Classical Heisenberg spins on the oblique lattice, with J₁, J₂, J₃ and J₆

The infinite oblique lattice consists of the integer points (x, y), with metric R² = 3x² + 2xy + 4y². Each site has a classical unit vector S in three dimensions, and H = Σ J Sᵢ·Sⱼ, counting each pair once, with couplings labelled by symmetry class.

class | R² | example | pairs per site
1 | 3 | (0,0) to (1,0) | 1
2 | 4 | (0,0) to (0,1) | 1
3 | 5 | (1,0) to (0,1) | 1
6 | 15 | (1,0) to (0,2) | 1

Bound the ground-state energy per site, E₀, for (J₁, J₂, J₃, J₆) = (−4, 3, −2, −1), (20, 9, 7, 3), (10, 4, 7, 1) and (4, −2, −1, −1).

Decimal bounds are rounded outwards (lower ones down, upper ones up). Gaps come from the printed bounds.

The Luttinger–Tisza method relaxes |S| = 1 on every site to ⟨|S|²⟩ = 1 on average. The energy is then a quadratic form in Fourier modes, so E₀ ≥ min λ(k), where λ is Λ = ½ Σ J e^(ik·r), summed over the separations r. Here k·r = ux + vy.
Λ = J₁ cos u + J₂ cos v + J₃ cos(u−v) + J₆ cos(u−2v)

Symmetric points of the zone give:
k₁ = (0°, 0°): J₁ + J₂ + J₃ + J₆
k₂ = (180°, 0°): J₂ − J₁ − J₃ − J₆
k₃ = (0°, 180°): J₁ − J₂ − J₃ + J₆
k₄ = (180°, 180°): J₃ − J₁ − J₂ − J₆

For (−4, 3, −2, −1), in terms of each class's mean C = ⟨Sᵢ·Sⱼ⟩, the energy per site is E = −4C₁ + 3C₂ − 2C₃ − C₆ ≥ −10. A squared sum of the spins a, b, c, … of a cluster is never negative, and averaging it over the cluster's symmetry images constrains these means. Brackets give the classes of its pairs. Elaborate squares can do better than simple ones, but are listed only where they match the best bound from λ.
On the parallelogram a (1,−1), b (0,0), c (1,0), d (0,1) [bc in class 1; ac, bd in 2; ab, cd in 3; ad in 6], ⟨|b + d − a − c|²⟩ = 4 − 2C₁ + 4C₂ − 4C₃ − 2C₆, so L₁ = 2 − C₁ + 2C₂ − 2C₃ − C₆ ≥ 0. So E + 6 = L₁ + 3(1 − C₁) + (1 + C₂) ≥ 0.
In floating point, λ = −4, 10, −6, 0 at the symmetric points. The least found is −6, at k₃.
Collinear spins at azimuth k·r on the site at r, with k = (0°, 180°), all at polar angle 90° (as whenever none is given), have C = (1, −1, −1, 1) and E = −6. So E₀ = −6. Relative to the size of the upper bound, the gaps were 67% (bonds) and 0 (squares). The lower bound used only ⟨|S|²⟩ = 1, so it holds for every mode. The uniform mode has eigenvalue −4, so at magnetization M, E ≥ −6 + 2M², and a field h ≥ 4, which adds −hM, saturates the spins.

For (20, 9, 7, 3), E = 20C₁ + 9C₂ + 7C₃ + 3C₆ ≥ −39.
On the triangle a (0,0), b (1,0), c (0,1) [ab in 1; ac in 2; bc in 3], ⟨|2a + b + c|²⟩ = 6 + 4C₁ + 4C₂ + 2C₃, so L₂ = 3 + 2C₁ + 2C₂ + C₃ ≥ 0.
On the sites of L₁, ⟨|a + b + c + d|²⟩ = 4 + 2C₁ + 4C₂ + 4C₃ + 2C₆, so L₃ = 2 + C₁ + 2C₂ + 2C₃ + C₆ ≥ 0. So E + 25 = L₂ + 3L₃ + 15(1 + C₁) + (1 + C₂) ≥ 0.
Here λ = 39, −21, 7, −25 at the symmetric points. The least found is −25, at k₄.
Collinear spins with k = (180°, 180°) have C = (−1, −1, 1, −1) and E = −25. So E₀ = −25. The gaps were 56% (bonds) and 0 (squares).

For (10, 4, 7, 1), E = 10C₁ + 4C₂ + 7C₃ + C₆ ≥ −22.
On the sites of L₂, ⟨|a + 2b + c|²⟩ = 6 + 4C₁ + 2C₂ + 4C₃, so L₄ = 3 + 2C₁ + C₂ + 2C₃ ≥ 0. So E + 14 = L₃ + 2L₄ + 5(1 + C₁) + (1 + C₃) ≥ 0.
Here λ = 22, −14, 0, −8 at the symmetric points. The least found is −14, at k₂.
Collinear spins with k = (180°, 0°) have C = (−1, 1, −1, −1) and E = −14. So E₀ = −14. The gaps were 57% (bonds) and 0 (squares).

For (4, −2, −1, −1), E = 4C₁ − 2C₂ − C₃ − C₆ ≥ −8.
On (1,0), (0,1), (0,2) [bc in 2; ab in 3; ac in 6], L₅ = ⟨|a + b − c|²⟩ = 3 − 2C₂ + 2C₃ − 2C₆ ≥ 0.
On the sites of L₂, L₆ = ⟨|a + b − c|²⟩ = 3 + 2C₁ − 2C₂ − 2C₃ ≥ 0. So E + 6 = (1/4)L₅ + (3/4)L₆ + (5/2)(1 + C₁) + (1/2)(1 − C₆) ≥ 0.
Here λ = 0, −4, 6, −2 at the symmetric points. The least found is −5.3872, at k = (159.2°, 67.1°). A grid of N steps along each reciprocal period misses at most B(2π/N)²/8, where B sums bounds on Λ's second derivatives in those phases. With B = 13, the grids N = 8, 64, 8192 (refined only where needed, in interval arithmetic) have the least λ = −5, −5.3848, −5.3872, and so prove E₀ ≥ −6.01, −5.401, −5.3873.
Coplanar spins with k = (159.2°, 67.1°) have C = (−0.93483, 0.38912, −0.03664, 0.90631) and E ≤ −5.3872. So −5.3873 ≤ E₀ ≤ −5.3872. The gaps were 49% (bonds), 11% (squares) and 0.0019% (Luttinger–Tisza, all from the grid and rounding).